Anticommutation bounds for the XY model on a polyhedron of 10 triangles and 3 quadrilaterals

With Pauli matrices X, Y, Z on 10 sites, H is the sum of
2XᵢXⱼ − YᵢYⱼ on i–j = 1–2, 1–6, 1–7, 2–3, 2–6, 2–7, 3–4, 3–9, 4–5, 4–6, 4–8, 5–6, 5–8, 6–7, 6–8, 7–8, 7–9, 7–10, 8–9, 8–10, 9–10
Bound its lowest eigenvalue E₀.

Bounds, including those on the stars' eigenvalues, are rounded outwards (lower ones down, upper ones up). Percentages come from the printed bounds.

The 42 terms alone give E₀ ≥ −21×2 − 21×1 = −63. If strings P anticommute in pairs, (Σ cP)² = Σ c². Split H into such groups, and add up their minima:
  2X₁X₂ − Y₂Y₆ ≥ −√5
  −Y₁Y₂ + 2X₂X₆ ≥ −√5
  2X₁X₆ − Y₆Y₇ ≥ −√5
  −Y₁Y₆ + 2X₅X₆ ≥ −√5
  2X₁X₇ − Y₂Y₇ ≥ −√5
  −Y₁Y₇ + 2X₇X₁₀ ≥ −√5
  2X₂X₃ − Y₃Y₉ ≥ −√5
  −Y₂Y₃ + 2X₃X₉ ≥ −√5
  2X₂X₇ − Y₇Y₈ ≥ −√5
  2X₃X₄ − Y₄Y₆ ≥ −√5
  −Y₃Y₄ + 2X₄X₆ ≥ −√5
  2X₄X₅ − Y₅Y₆ ≥ −√5
  −Y₄Y₅ + 2X₄X₈ ≥ −√5
  −Y₄Y₈ + 2X₅X₈ ≥ −√5
  −Y₅Y₈ + 2X₆X₈ ≥ −√5
  2X₆X₇ − Y₇Y₉ ≥ −√5
  −Y₆Y₈ + 2X₇X₈ ≥ −√5
  2X₇X₉ − Y₈Y₉ ≥ −√5
  −Y₇Y₁₀ + 2X₈X₁₀ ≥ −√5
  2X₈X₉ − Y₉Y₁₀ ≥ −√5
  −Y₈Y₁₀ + 2X₉X₁₀ ≥ −√5
So E₀ ≥ −21×√5 ≥ −46.958.

Or split H into stars, each with half of each of one site's bonds. Their lowest eigenvalues are at least −3.233 for {1,3,5,10}, −4.175 for {2,4,9} and −6.159 for {6,7,8}, so E₀ ≥ −43.934.

From above, take a stabilizer state with Y₁Y₂ = Y₁Y₆ = Y₁Y₇ = Y₂Y₃ = Y₃Y₄ = Y₃Y₉ = Y₄Y₅ = Y₄Y₈ = Y₇Y₁₀ = +1. Then Y₂Y₆ = Y₁Y₂·Y₁Y₆ = +1, Y₂Y₇ = Y₁Y₂·Y₁Y₇ = +1, Y₄Y₆ = Y₁Y₂·Y₁Y₆·Y₂Y₃·Y₃Y₄ = +1, Y₅Y₆ = Y₁Y₂·Y₁Y₆·Y₂Y₃·Y₃Y₄·Y₄Y₅ = +1, Y₅Y₈ = Y₄Y₅·Y₄Y₈ = +1, Y₆Y₇ = Y₁Y₆·Y₁Y₇ = +1, Y₆Y₈ = Y₁Y₂·Y₁Y₆·Y₂Y₃·Y₃Y₄·Y₄Y₈ = +1, Y₇Y₈ = Y₁Y₂·Y₁Y₇·Y₂Y₃·Y₃Y₄·Y₄Y₈ = +1, Y₇Y₉ = Y₁Y₂·Y₁Y₇·Y₂Y₃·Y₃Y₉ = +1, Y₈Y₉ = Y₃Y₄·Y₃Y₉·Y₄Y₈ = +1, Y₈Y₁₀ = Y₁Y₂·Y₁Y₇·Y₂Y₃·Y₃Y₄·Y₄Y₈·Y₇Y₁₀ = +1 and Y₉Y₁₀ = Y₁Y₂·Y₁Y₇·Y₂Y₃·Y₃Y₉·Y₇Y₁₀ = +1. The other 21 terms average 0, as each anticommutes with one of these (X₁X₂ with Y₁Y₆, X₁X₆ with Y₁Y₂, X₁X₇ with Y₁Y₂, X₂X₃ with Y₁Y₂, X₂X₆ with Y₁Y₂, X₂X₇ with Y₁Y₂, X₃X₄ with Y₂Y₃, X₃X₉ with Y₂Y₃, …). So E₀ ≤ −21×1 = −21.

Diagonalization certifies −25.96194 ≤ E₀ ≤ −25.96193. Relative to that upper bound, the groups are 81% off, the stars 69% and the stabilizer state 19%. A moment bound minimizes ⟨H⟩ requiring only ⟨O†O⟩ ≥ 0, for O in the span of 1 and:
  the 30 single Paulis (36 moments after symmetry): E₀ ≥ −39.001, 50% off
  the 42 terms, knowing only which anticommute (Lovász): E₀ ≥ −46.958, 81% off
  the terms, with their true products (124 moments): E₀ ≥ −28.480, 9.7% off
  + all strings on a site or bond (492 moments, 0.2 s): E₀ ≥ −26.841, 3.4% off
  + products of touching terms (1191 moments, 5 s): E₀ ≥ −25.997, 0.14% off
  + products of any two terms (3537 moments, 310 s): E₀ ≥ −25.9620, <0.001% off

Uncertified means of each type of term:
term | Lovász | last relaxation | a ground state
XX | −0.894 | −0.227 | −0.227
YY | 0.447 | 0.783 | 0.783